Free energy of the Ising model with couplings of both signs on the martini lattice with two types of bond

The infinite martini lattice has sites A, B, C and D in each cell (x,y). With a bare letter meaning cell 0, the bonds of type 1 are the translates of A–B, A–C and B–C; those of type 2 are the translates of A–D(0,−1), B–D(−1,0) and C–D. Each site has a spin + or −, and δᵢⱼ is 1 for equal spins and 0 otherwise. The Boltzmann weight has a factor 6^δᵢⱼ for each bond of type 1 and (1/4)^δᵢⱼ for each bond of type 2. Up to a shift of the energy's zero, that is H = −ΣJσᵢσⱼ with βJ₁ = 0.896 and βJ₂ = −0.693. Z sums these weights on a box of N sites with free boundaries. Bound p = lim (ln Z)/N, which is −βf per site.

Bounds are rounded outwards (lower ones down, upper ones up). Gaps and percentages come from the printed numbers.

Give the states +, − independent probabilities (112/113, 1/113) on A, B and C; (1/56, 55/56) on D. By Gibbs–Bogoliubov, p is at least any state's entropy plus its mean log weight, here 0.0604 + 0.7368 ln 6 + 0.0198 ln(1/4), so p ≥ 1.3531.

Order the sites by y, then x, then letter, and write the weight as a product of one factor W per site, which depends on that site and on a few earlier ones, its shield. Summing over the last site turns its W into a number R(shield), and so on backwards, so each site multiplies Z by between min R and max R. Moving a positive factor from some sites in one W to their translates in another leaves p unchanged, and can make R more even. Each site is numbered 0, and its shield 1, 2, … is the first k of its list, but always includes those before the semicolon, with which it interacts.
A: D(0,−1); D(−1,0), D(1,−1), D(2,−1), D(3,−1), D(−2,0), D(4,−1), D(−3,0), D(5,−1), D(−4,0)
B: A, D(−1,0); D(1,−1), D(2,−1), D(3,−1), D(−2,0), D(4,−1), D(−3,0), D(5,−1), D(−4,0)
C: B, A; D(1,−1), D(−1,0), D(2,−1), D(3,−1), D(−2,0), D(4,−1), D(−3,0), D(5,−1)
D: C; D(1,−1), D(−1,0), D(2,−1), D(3,−1), D(−2,0), D(4,−1), D(−3,0), D(5,−1), D(−4,0)
Shield states are listed up to reversing all spins.

With nothing moved, only the sites that interact with site 0 matter.
A: W = (1/4)^δ₀₁, and R = 1/4 + 1 = 5/4 always.
B: W = 6^δ₀₁ · (1/4)^δ₀₂, so R(++) = 3/2 + 1 = 5/2, R(+−) = 6 + 1/4 = 25/4.
C: W = 6^(δ₀₁ + δ₀₂), so R(++) = 36 + 1 = 37, R(+−) = 2×6 = 12.
D: W = (1/4)^δ₀₁, and R = 1/4 + 1 = 5/4 always.
Hence 5/4 × 5/2 × 12 × 5/4 ≤ e^(4p) ≤ 5/4 × 25/4 × 37 × 5/4, and 0.961 ≤ p ≤ 1.473.

At k = 1, move factors from 1,2 of C to 0,1 of B.
A: W = (1/4)^δ₀₁, and R = 1/4 + 1 = 5/4 always.
B: W = 6^δ₀₁ · (1/4)^δ₀₂ · 3^δ₀₁, so R(++) = 9/2 + 1 = 11/2, R(+−) = 18 + 1/4 = 73/4.
C: W = 6^(δ₀₁ + δ₀₂) · (1/3)^δ₁₂, so R(++) = 12 + 1/3 = 37/3, R(+−) = 2×6 = 12.
D: W = (1/4)^δ₀₁, and R = 1/4 + 1 = 5/4 always.
Hence 5/4 × 11/2 × 12 × 5/4 ≤ e^(4p) ≤ 5/4 × 73/4 × 37/3 × 5/4, and 1.158 ≤ p ≤ 1.466.

At k = 2, move factors from 1,2 of A to 2,0 of D; 1,2 of B to 0,2 of A and 1,2 of C to 0,1 of B.
A: W = (1/4)^δ₀₁ · (12/23)^δ₁₂ · (3/10)^δ₀₂, so R(++) = 9/230 + 12/23 = 129/230, R(+−) = 1/4 + 3/10 = 11/20.
B: W = 6^δ₀₁ · (1/4)^δ₀₂ · (10/3)^δ₁₂ · (22/7)^δ₀₁, so R(++) = 110/7 + 10/3 = 400/21, R(+−) = 132/7 + 1/4 = 535/28.
C: W = 6^(δ₀₁ + δ₀₂) · (7/22)^δ₁₂, so R(++) = 126/11 + 7/22 = 259/22, R(+−) = 2×6 = 12.
D: W = (1/4)^δ₀₁ · (23/12)^δ₀₂, so R(++) = 23/48 + 1 = 71/48, R(+−) = 1/4 + 23/12 = 13/6.
Hence 11/20 × 400/21 × 259/22 × 71/48 ≤ e^(4p) ≤ 129/230 × 535/28 × 12 × 13/6, and 1.301 ≤ p ≤ 1.408.

At k = 3, move factors from 1,2 of A to 2,0 of D; 1,2 of B to 0,2 of A; 1,3 of B to 0,3 of A; 2,3 of C to 0,3 of A; 1,2 of C to 0,1 of B; 1,3 of C to 0,3 of B and 1,2 of D to 0,3 of C.
A: W = (1/4)^δ₀₁ · (4/7)^δ₁₂ · (3/10)^δ₀₂ · (15/17)^δ₀₃ · (6/7)^δ₀₃, so R(+++) = 0.0324 + 0.5714 = 0.6038, R(++−) = 0.04286 + 0.43217 ≈ 0.4750, R(+−+) = 0.1891 + 0.3000 = 0.4891, R(+−−) = 0.2500 + 0.2269 = 0.4769.
B: W = 6^δ₀₁ · (1/4)^δ₀₂ · (10/3)^δ₁₂ · (17/15)^δ₁₃ · (40/13)^δ₀₁ · (6/7)^δ₀₃, so R(+++) = 14.945 + 3.778 ≈ 18.72, R(++−) = 15.38 + 2.86 = 18.24, R(+−+) = 17.934 + 0.283 ≈ 18.22, R(+−−) = 18.462 + 0.214 ≈ 18.68.
C: W = 6^(δ₀₁ + δ₀₂) · (7/6)^(δ₁₃ + δ₂₃) · (13/40)^δ₁₂ · (13/18)^δ₀₃, so R(+++) = 8281/720 + 637/1440 = 1911/160, R(++−) = 117/10 + 169/720 = 8593/720, R(+−+) = R(+−−) = 91/18 + 7 = 217/18.
D: W = (1/4)^δ₀₁ · (7/4)^δ₀₂ · (18/13)^δ₁₂, so R(+++) = R(++−) = 63/104 + 18/13 = 207/104, R(+−+) = R(+−−) = 1/4 + 7/4 = 2.
Hence, rounding outwards, 0.4750 × 18.21 × 8593/720 × 207/104 ≤ e^(4p) ≤ 0.6039 × 18.73 × 217/18 × 2, and 1.331 ≤ p ≤ 1.403.

Next, arbitrary moved factors are optimized for each side separately, the lower one by a local search, which tries breaking the symmetry only up to k = 8. The upper bound is then the Markov entropy decomposition, which replaces the entropy per site by that of a site given its shield. Gaps are relative to Δ = p − 0.8452, the gain over uniformly random states, which is 0.525 at the midpoint of the best bounds.
k | shield states | p ≥ | p ≤ | gap/Δ | time
1 | 6 | 1.362 | 1.466 | 20% | 0.2 s
2 | 8 | 1.366 | 1.403 | 7.0% | 0.2 s
3 | 16 | 1.367 | 1.389 | 4.2% | 0.3 s
4 | 32 | 1.367 | 1.382 | 2.9% | 0.4 s
6 | 128 | 1.3675 | 1.3753 | 1.5% | 0.5 s
8 | 512 | 1.3675 | 1.3729 | 1.0% | 3 s
10 | 2,048 | 1.3675 | 1.3719 | 0.84% | 16 s

The Bethe approximation, 1.3573, lies 1.9% of Δ below the best lower bound. At k = 8, the upper bound is 1.473 with nothing moved, no better with one-site factors, 1.3737 with pairs, no better with triples and 1.3729 with four-site factors, as with all factors.

The local distribution that attains the k = 10 upper bound has, uncertified, ⟨δᵢⱼ⟩ = 0.964 on type 1 and ⟨δᵢⱼ⟩ = 0.121 on type 2, against 0.982 and 0.026 in the product state. With the weight (1/4)^(δᵢⱼ) changed to w^(δᵢⱼ), the bounds on p are these.
w | product state ≥ | k = 8 ≥ | k = 8 ≤
1/10 | 1.346 | 1.34702 | 1.34715
1/6 | 1.348 | 1.3516 | 1.3530
1/5 | 1.350 | 1.3552 | 1.3587
1/4 | 1.353 | 1.3675 | 1.3729
1/3 | 1.360 | 1.4090 | 1.4102
2/5 | 1.368 | 1.44399 | 1.44423
3/5 | 1.408 | 1.5430900 | 1.5430915